Rydberg blockade on a king's graph with vacancies (22 atoms), at detuning Δ = 0

22 atoms sit on a square grid of spacing 1 (dots are empty):
  1  .  2  3  4
  5  6  7  8  9
 10 11 12 13 14
 15 16 17  . 18
 19 20 21 22  .
A radius of 1.6 blockades 57 pairs. No such pair may be doubly excited. In units of half the Rabi frequency, H = −Σ σˣᵢ − Δk on the allowed configurations, where k counts excited atoms and Δ = 0. Bound the lowest energy E₀.

Bounds, including those on Hψ/ψ, ⟨k⟩ and the cliques' levels, are rounded outwards (lower ones down, upper ones up). Widths come from the printed bounds.

Keeping the blockade only inside the cliques {1}, {2}, {3,4,8,9}, {5,10}, {6,7,11,12}, {13,14,18}, {15,16,19,20}, {17,21,22} enlarges the space, which can only lower the energy. Each clique is then a superatom whose drive grows as √size, with lowest level −√4 = −2, −√3 > −1.733, −√2 > −1.415 and −√1 = −1, so E₀ ≥ −3×2 − 2×1.733 − 1.415 − 2×1 = −12.881.

Off-diagonal elements are ≤ 0, so E₀ ≥ min Hψ/ψ for any ψ > 0 (Barta). The N(k) configurations with k excitations leave at most F(k) atoms free to be excited. Take ψ = 0.6ᵏ. Then Hψ/ψ (last column) is lowest for an excited set that leaves the most free:
k | N | such a set | its free atoms | F | −k/0.6 − 0.6F ≥
0 | 1 | {} | {1…22} | 22 | −13.2
1 | 22 | {1} | {2,3,4,7…22} | 19 | −13.07
2 | 174 | {1,2} | {4,9…22} | 15 | −12.34
3 | 631 | {1,2,4} | {10…22} | 13 | −12.8
4 | 1118 | {1,2,4,14} | {10,11,12,15,16,17,19,20,21,22} | 10 | −12.67
5 | 971 | {1,2,4,10,19} | {12,13,14,17,18,21,22} | 7 | −12.54
6 | 410 | {1,2,4,10,12,14} | {19,20,21,22} | 4 | −12.4
7 | 79 | {1,2,4,10,12,14,19} | {21,22} | 2 | −12.87
8 | 5 | {1,2,4,10,12,14,19,21} | {} | 0 | −13.34
So this ψ gives E₀ ≥ −13.34. From above, ψ = 0.5ᵏ weights the rows by N×0.25ᵏ, mostly k = 0 (3.1%), k = 1 (16.8%), k = 2 (33.3%), k = 3 (30.2%), k = 4 (13.4%) and k = 5 (2.9%). The unrounded weights give ⟨k⟩ ≥ 2.439, so E₀ ≤ −(2/0.5)⟨k⟩ ≤ −9.75.

Now let ψ be any function of k. Barta gives E₀ ≥ −12.64 if every ratio r(k) = ψ(k+1)/ψ(k) has F(k)r(k) ≤ 12.64 − k/r(k−1). Rounding each down:
  r(0) = 12.64/22 → 0.574
  r(1) = (12.64 − 1/0.574)/19 → 0.573
  r(2) = (12.64 − 2/0.573)/15 → 0.609
  r(3) = (12.64 − 3/0.609)/13 → 0.593
  r(4) = (12.64 − 4/0.593)/10 → 0.589
  r(5) = (12.64 − 5/0.589)/7 → 0.593
  r(6) = (12.64 − 6/0.593)/4 → 0.63
  r(7) = (12.64 − 7/0.63)/2 → 0.764
and finally 12.64 − 8/0.764 ≈ 2.2 ≥ 0. This is a tridiagonal eigenproblem with squared off-diagonals (k+1)F(k) = 22, 38, 45, 52, 50, 42, 28, 16. Rayleigh's upper bound replaces F(k) by its mean (k+1)N(k+1)/N(k), giving 22, 2²×174/22 ≈ 31.6, 3²×631/174 ≈ 32.6, 4²×1118/631 ≈ 28.3, 5²×971/1118 ≈ 21.7, 6²×410/971 ≈ 15.2, 7²×79/410 ≈ 9.44, 8²×5/79 ≈ 4.05.

Barta's and Rayleigh's bounds, each optimized separately, with parameters counted after symmetry and widths relative to the 10.2108 that driving provably gains:
  ψ(k), from the two tridiagonal eigenvalues (8 parameters): [−12.6303, −9.8006], 28%
  a factor per excited atom (22 parameters, 0.1 s): [−11.9593, −10.1700], 18%
  × a function of k (29 parameters, 0.2 s): [−11.2398, −10.1801], 10%
  × a factor per free atom (48 parameters, 1 s): [−10.4215, −10.2079], 2.1%
  × pair factors at distance 2 in the blockade graph (114 parameters, 11 s): [−10.3163, −10.2092], 1.0%
  eigenvector (all 3411 configurations): [−10.2109, −10.2108]

Eigenvectors also give E₀ ≥ −9.5069 at Δ = −0.25 and −11.0091 at 0.25. By concavity in Δ, the ground state's ⟨k⟩ lies between 4(10.2108 − 9.5069) = 2.8156 and 4(11.0091 − 10.2108) = 3.1932.